Closed-form bounds for a benzenoid C₃₃H₁₉ radical of eight rings in the Hubbard model

The molecule is C₃₃H₁₉, with the SMILES [CH]1C=CC=C2C=C3C=C4C(=CC=C5C=C6C(=CC7=CC=CC8=CC=CC6=C87)C=C54)C=C3C=C12. Its 33 carbons, numbered in that order, have one π orbital each, and the 40 bonds are 1–2–…–27, 28–29, 30–31–32–33, 1–33, 5–33, 7–31, 9–29, 10–30, 13–29, 15–26, 16–28, 18–27 and 22–27. The Hamiltonian is H = −t Σ hᵢⱼ + U Σ nᵢ↑nᵢ↓, where hᵢⱼ = Σσ (c†ᵢσ cⱼσ + h.c.) hops along a bond. Here t = 1 and U = 2, so energies are in units of t.

We bracket E₀, the lowest energy of this finite lattice model with 33 π electrons, from the bond graph and its spectrum. Working figures are rounded, while bounds come from interval arithmetic.

Bounds are rounded outwards (lower ones down, upper ones up), and working figures to the nearest. Gaps and percentages come from the printed bounds.

The graph is bipartite, with the 17 atoms 1, 3, 5, 7, 9, 11, 13, 15, 17, 19, 21, 23, 25, 27, 28, 30 and 32 on one sublattice and 16 on the other, so by Lieb's theorem the ground state has spin 1/2. Its adjacency matrix A has one zero eigenvalue, and the others are ±x, where y = x² solves y¹⁶ − 40y¹⁵ + 719y¹⁴ − … + 3119 = 0. So x = 2.5738, 2.4623, 2.2821, 2.0125, 1.7688, 1.7544, 1.5100, 1.4338, 1.3393, 1.1547, 1.1180, 1 (twice), 0.8250, 0.5788 and 0.3459. Dropping the repulsion gives E₀ ≥ −2Σx ≥ −46.319.

At half filling the repulsion equals Σ(nᵢ − 1)². Give each atom all of its repulsion and half of each hop. Its d neighbours act as one orbital with hopping √d/2, so that star's lowest energy is 0.5 − √(0.25 + d). With 19 of degree 2 and 14 of degree 3, E₀ ≥ −19×1.0000 − 14×1.3028 = −37.2392.

Langer and Mattis's bound splits H − 16.5 by spin, into two copies of Tσ + 0.5Σsᵢ(nᵢσ − ½), where Tσ is one spin's hopping and sᵢ = 2nᵢ,−σ − 1 = ±1 is conserved. With s the diagonal matrix of those signs, each is at least −½tr√(A² + 0.25 − 0.5(As + sA)). Changing sign on one sublattice reverses only the last term, so by concavity it can be dropped:
E₀ ≥ 16.5 − tr√(A² + 0.25) ≈ 16.5 − 2(2.6219 + 2.5126 + 2.3362 + 2.0737 + 1.8381 + 1.8243 + 1.5906 + 1.5185 + 1.4296 + 1.2583 + 1.2247 + 2×1.1180 + 0.9647 + 0.7649 + 0.6080) − 0.5 = −33.6042, and the certified bound is E₀ ≥ −33.605.

Counting closed walks avoids the eigenvalues. From tr A² = 80, Jensen's inequality gives E₀ ≥ 16.5 − 33√(80/33 + 0.25) ≥ −37.466. The graph has 40 bonds, 61 two-bond paths, 92 three-bond paths, 14 three-armed stars and eight 6-cycles, so tr A⁴ = 2×40 + 4×61 = 324 and tr A⁶ = 2×40 + 12×61 + 6×92 + 12×14 + 12×8 = 1628. The Gauss rule with these moments of y = x² has nodes at the roots of 1073y² − 6951y + 6316, 1.0931 and 5.3850, with weights 22.7649 and 10.2351. It can only overestimate √(y + 0.25), whose fourth derivative is negative, so E₀ ≥ −34.179, which recovers 85% of the 3.861 that Jensen lost.

For upper bounds, let the two spins fill the negative levels of −A with opposite staggered potentials ±Δ. At Δ = 0.2, with ω = √(x² + Δ²), each eigenvalue ±x contributes −x²/ω to the hopping energy and Δ/ω to the total staggered moment.

x | eigenvalues | ω | x²/ω | Δ/ω
2.5738 | 2 | 2.5816 | 2.5660 | 0.0775
2.4623 | 2 | 2.4704 | 2.4542 | 0.0810
2.2821 | 2 | 2.2908 | 2.2734 | 0.0873
2.0125 | 2 | 2.0224 | 2.0026 | 0.0989
1.7688 | 2 | 1.7801 | 1.7576 | 0.1124
1.7544 | 2 | 1.7658 | 1.7431 | 0.1133
1.5100 | 2 | 1.5232 | 1.4969 | 0.1313
1.4338 | 2 | 1.4477 | 1.4200 | 0.1382
1.3393 | 2 | 1.3542 | 1.3246 | 0.1477
1.1547 | 2 | 1.1719 | 1.1378 | 0.1707
1.1180 | 2 | 1.1357 | 1.1006 | 0.1761
1.0000 | 4 | 1.0198 | 0.9806 | 0.1961
0.8250 | 2 | 0.8489 | 0.8018 | 0.2356
0.5788 | 2 | 0.6124 | 0.5470 | 0.3266
0.3459 | 2 | 0.3996 | 0.2994 | 0.5005
0.0000 | 1 | 0.2000 | 0.0000 | 1.0000

The hopping energy is −45.7724, and the moment per atom is m = 0.19935. Each atom's double occupancy is (1 − mᵢ²)/4, and uneven moments only lower the total, so this spin-density wave's repulsion is at most 16.5(1 − m²) ≈ 15.8443, and E₀ ≤ −29.928. A self-consistent unrestricted determinant reaches −29.992, with |n↑ − n↓| = 0.42 (17), 0.32 (19, 21), 0.30 (6, 30, 32), 0.28 (28), 0.27 (8), 0.25 (23), 0.24 (11, 25), 0.23 (14), 0.22 (12), 0.20 (20), 0.19 (1, 4), 0.17 (15), 0.16 (2, 3, 9, 13, 18, 24), 0.15 (10, 16, 29), 0.14 (26), 0.13 (7, 22, 31) and 0.12 (5, 27, 33) on the atoms in brackets.

A product of singlets puts the six-electron ground state on the hexagons {1, 2, 3, 4, 5, 33}, {7, 8, 9, 10, 30, 31}, {13, 14, 15, 16, 28, 29} and {18, 19, 20, 21, 22, 27} (at most −5.4094 each) and the two-electron one on 11–12, 23–24 and 25–26 (1 − √5 = −1.2361 each), and leaves one electron on each of atoms 6, 17 and 32. The other 13 bonds average to zero, so E₀ ≤ −25.345.

With the unrestricted determinant, −33.605 ≤ E₀ ≤ −29.992, a gap of 12% of that state's binding energy from separate atoms. Redoing the closed-form constructions at other U gives:

U | E₀ ≥ | ≤ spin-density wave | ≤ product of singlets | gap to the best of these
0.5 | −42.545 | −42.197 | −34.397 | 0.82%
1 | −39.199 | −38.078 | −31.089 | 2.9%
4 | −25.611 | −18.288 | −17.160 | 40%
8 | −16.712 | −9.758 | −9.608 | 71%
16 | −9.450 | −4.968 | −4.979 | 90%